Delsarte–Yudin and Cohn–Woo three-point bounds for 16 particles on the sphere S² with the long-range repulsion −r^(3/2)

N = 16 classical particles lie on the unit sphere in ℝ³, and r is the chord between two. The energy E sums −r^(3/2) over all 120 pairs, and E₀ is its minimum.

Bounds are rounded outwards (lower ones down, upper ones up). The percentages that pairs and triples leave or close come from the printed bounds.

With t = x·y = 1 − r²/2, a pair has f(t) = −(2 − 2t)^(3/4). The zonal polynomials of S² are P₁ = t, P₂ = (3t² − 1)/2, P₃ = (5t³ − 3t)/2, P₄ = (35t⁴ − 30t² + 3)/8, P₅ = (63t⁵ − 70t³ + 15t)/8, P₆ = (231t⁶ − 315t⁴ + 105t² − 5)/16, … By the addition theorem, each structure factor S_k = 1 + (1/8) Σ_pairs P_k(t) is a sum of squares. For h = Σ c_k P_k,
E = 128 c₀ − 8 h(1) + Σ_pairs (f − h) + 8 Σ_(k≥1) c_k S_k,
so E₀ ≥ 128 c₀ − 8 h(1) if h ≤ f and c₁, c₂, … ≥ 0.

Where should h touch f? The uniform moments are ⟨t^j⟩ = 0, 1/3, 0, 1/5, 0, 1/7, … If S₁ to S_m vanished, a particle's 15 partners would have Σ t^j = 16⟨t^j⟩ − 1 = −1, 13/3, −1, 11/5, −1, 9/7, … up to j = m. Rule m, the Gauss or Radau quadrature for these sums, puts w partners at each root t of a polynomial. As f's derivatives are nonnegative, its Hermite interpolant there is an h ≤ f. Each has c_k ≥ 0, and proves E₀ ≥ 8 Σ w f. The last column is the rule's own 1 + Σ w P_(m+1)(t), which no real configuration can make negative. All entries are calculated from the unrounded t and w.
m | polynomial | t (w) | f(t) | lower bound | S_(m+1)
1 | 15t + 1 | −1/15 (15) | −1.765 | −211.83 | −6.4
2 | (t + 1)(21t − 5) | −1 (3.69), 5/21 (11.31) | −2.828, −1.372 | −207.62 | −6.3
3 | 18t² + 3t − 5 | −0.617 (7.27), 0.450 (7.73) | −2.412, −1.074 | −206.607 | −3.6
4 | (t + 1)(25t² − 4t − 5) | −1 (1.56), −0.374 (7.29), 0.534 (6.15) | −2.828, −2.135, −0.9481 | −206.4158 | −2.7
5 | 35t³ + 15t² − 15t − 3 | −0.823 (3.53), −0.181 (6.21), 0.575 (5.26) | −2.638, −1.905, −0.8847 | −206.3680 | 0
The rule for m = 6 is the same. Rule 5 has S₇ = 5.6, S₈ = 1.3, S₉ = −1.5, S₁₀ = 0.96, S₁₁ = 0.23. Imposing S_k ≥ 0 up to k = 20 gives −206.36409.

For an explicit h of degree 5, round the nodes to −0.8, −0.8, −0.2, −0.2, 0.6, 0.6 (doubled where h is tangent). Calculated unrounded and shown to 6 decimals, f's divided differences are
order 0: −2.613526, −2.613526, −1.928228, −1.928228, −0.845897, −0.845897
order 1: 1.088969, 1.142163, 1.205143, 1.352914, 1.586057
order 2: 0.088657, 0.104965, 0.184714, 0.291429
order 3: 0.02718, 0.056964, 0.133393
order 4: 0.021274, 0.054592
order 5: 0.023799
h = −2.613526 + 1.088969(t + 0.8) + 0.088657(t + 0.8)² + 0.02718(t + 0.8)²(t + 0.2) + 0.021274(t + 0.8)²(t + 0.2)² + 0.023799(t + 0.8)²(t + 0.2)²(t − 0.6)
= −1.681952 + 1.259761t + 0.15443t² + 0.072584t³ + 0.054592t⁴ + 0.023799t⁵
= −1.619557 + 1.313511 P₁ + 0.134149 P₂ + 0.039611 P₃ + 0.012478 P₄ + 0.003022 P₅.
Here f − h = (t + 0.8)²(t + 0.2)²(t − 0.6)² f⁽⁶⁾(ξ)/720 ≥ 0, h(1) = −0.116786 and E₀ ≥ −206.370.

Could real particles follow rule 5? Call its shells A, B, C. The polynomials ℓ_a = Σ ℓ_ak P_k that are 1 on shell a and 0 on the others are 0.2554 − 0.4394 P₁ + 0.743 P₂, 0.2885 − 0.5099 P₁ − 1.3734 P₂, 0.4561 + 0.9493 P₁ + 0.6304 P₂. Sums of their products would be uniform averages, so a pair in shell c, at t, would carry 16 Σ ℓ_ak ℓ_bk P_k(t)/n_k − ℓ_a(1)δ_bc − ℓ_b(1)δ_ac triangles with the other sides a and b, where n_k = 1, 3, 5 counts harmonics. The table uses the unrounded t and ℓ, and takes each triangle on one of its sides.
ab on c | Gram determinant | count
AA on A | −2.145 | −0.011
AB on A | −0.632 | 0.107
AC on A | 0.094 | 2.431
BB on A | 0.203 | 3.303
BC on A | 0.131 | 2.801
CC on A | −0.884 | 0.029
BB on B | 0.89 | 1.549
BC on B | 0.641 | 1.786
CC on B | 0.185 | 1.885
CC on C | 0.388 | 2.017
The count is negative for AA on A. The count is positive, although a negative determinant forbids the triangle, for AB on A and CC on A.

For three distinct particles x, y, z let u = x·y, v = x·z, p = y·z − uv and q = (1 − u²)(1 − v²). The zonal polynomials of the azimuths about x become Q₀ = 1, Q₁ = p, Q₂ = 2p² − q, Q₃ = 4p³ − 3pq, Q₄ = 8p⁴ − 8p²q + q², Q₅ = 16p⁵ − 20p³q + 5pq², … Averaged over triples, M_k[i, j] = 14⟨u^i v^j Q_k⟩ + ⟨u^(i+j) (1 − u²)^k⟩ is positive semidefinite, by the same addition theorem, and the Gram determinant requires q ≥ p². A semidefinite program adds this up to total degree D, and interval arithmetic verifies its bound.
D | moments | nearest shells t (w) with w > 0.06, uncertified | lower bound | seconds
10 | 66 | …, −0.66 (0.9), −0.35 (1.6), −0.16 (3.7), 0.06 (1.1), 0.58 (5) | no gain | 0.5
12 | 101 | …, −0.39 (1.6), −0.16 (3.7), −0.02 (1.1), 0.28 (0.3), 0.58 (5) | −206.36384 | 1.7
14 | 146 | …, −0.23 (2.9), −0.05 (2.4), 0.47 (1.1), 0.59 (4.1), 0.71 (0.1) | −206.36173 | 2.0
16 | 203 | …, −0.16 (3.9), 0.02 (1), 0.46 (1.1), 0.59 (3.7), 0.67 (0.4) | −206.35967 | 8.5

The best of 1000 numerical descents has, numerically, the point group T, 2 kinds of site (12 + 4) and the Delaunay coordinations 5 (×12), 6 (×4). Its pairs lie at t = −0.908 (×6), −0.855 (×12), −0.743 (×6), −0.443 (×12), −1/3 (×6), −0.208 (×12), −0.194 (×12), 0.054 (×12), 0.441 (×12), 0.597 (×12), 0.608 (×12), 0.652 (×6), where f = −2.731, −2.673, −2.552, −2.215, −2.087, −1.937, −1.921, −1.613, −1.087, −0.8511, −0.8333, −0.7624 (at the unrounded t). Its verified energy gives −206.35967 ≤ E₀ ≤ −206.35541. Random positions average −193.95, so the correlation energy (the amount that the upper bound saves) is 12.41. Pairs alone leave 0.070% of the correlation energy. Triples close 0% of that at D = 10, 2.9% at D = 12, 27.2% at D = 14 and 50.9% at D = 16, leaving 0.034%.

At D = 16 the gain over pairs (uncertified) falls to 92% without M₀, 2% without M₁, 36% without M₂, 31% without M₃, 60% without M₄ and 54% without M₅. It stays above 95% without q ≥ p². These tests don't cover the other constraints. S₁ to S₉ are 0, 0, 0.0011, 0.0027, 0.0079, 0.71, 4.3, 0.99, 0.22 in the relaxed optimum (where 0 means under 10⁻⁴) and 0, 0, 0.0041, 0.0045, 0, 1.0, 3.8, 0.71, 0.71 in the trial. On the trial, the certificate's slack comes from penalized triangles (33%), M₃ (21%), M₄ (17%), M₁ (13%), M₂ (8%) and smaller terms (8%). No pair's slack can exceed the gap, so interval bounds on it show that a ground state has every r ≥ 0.32.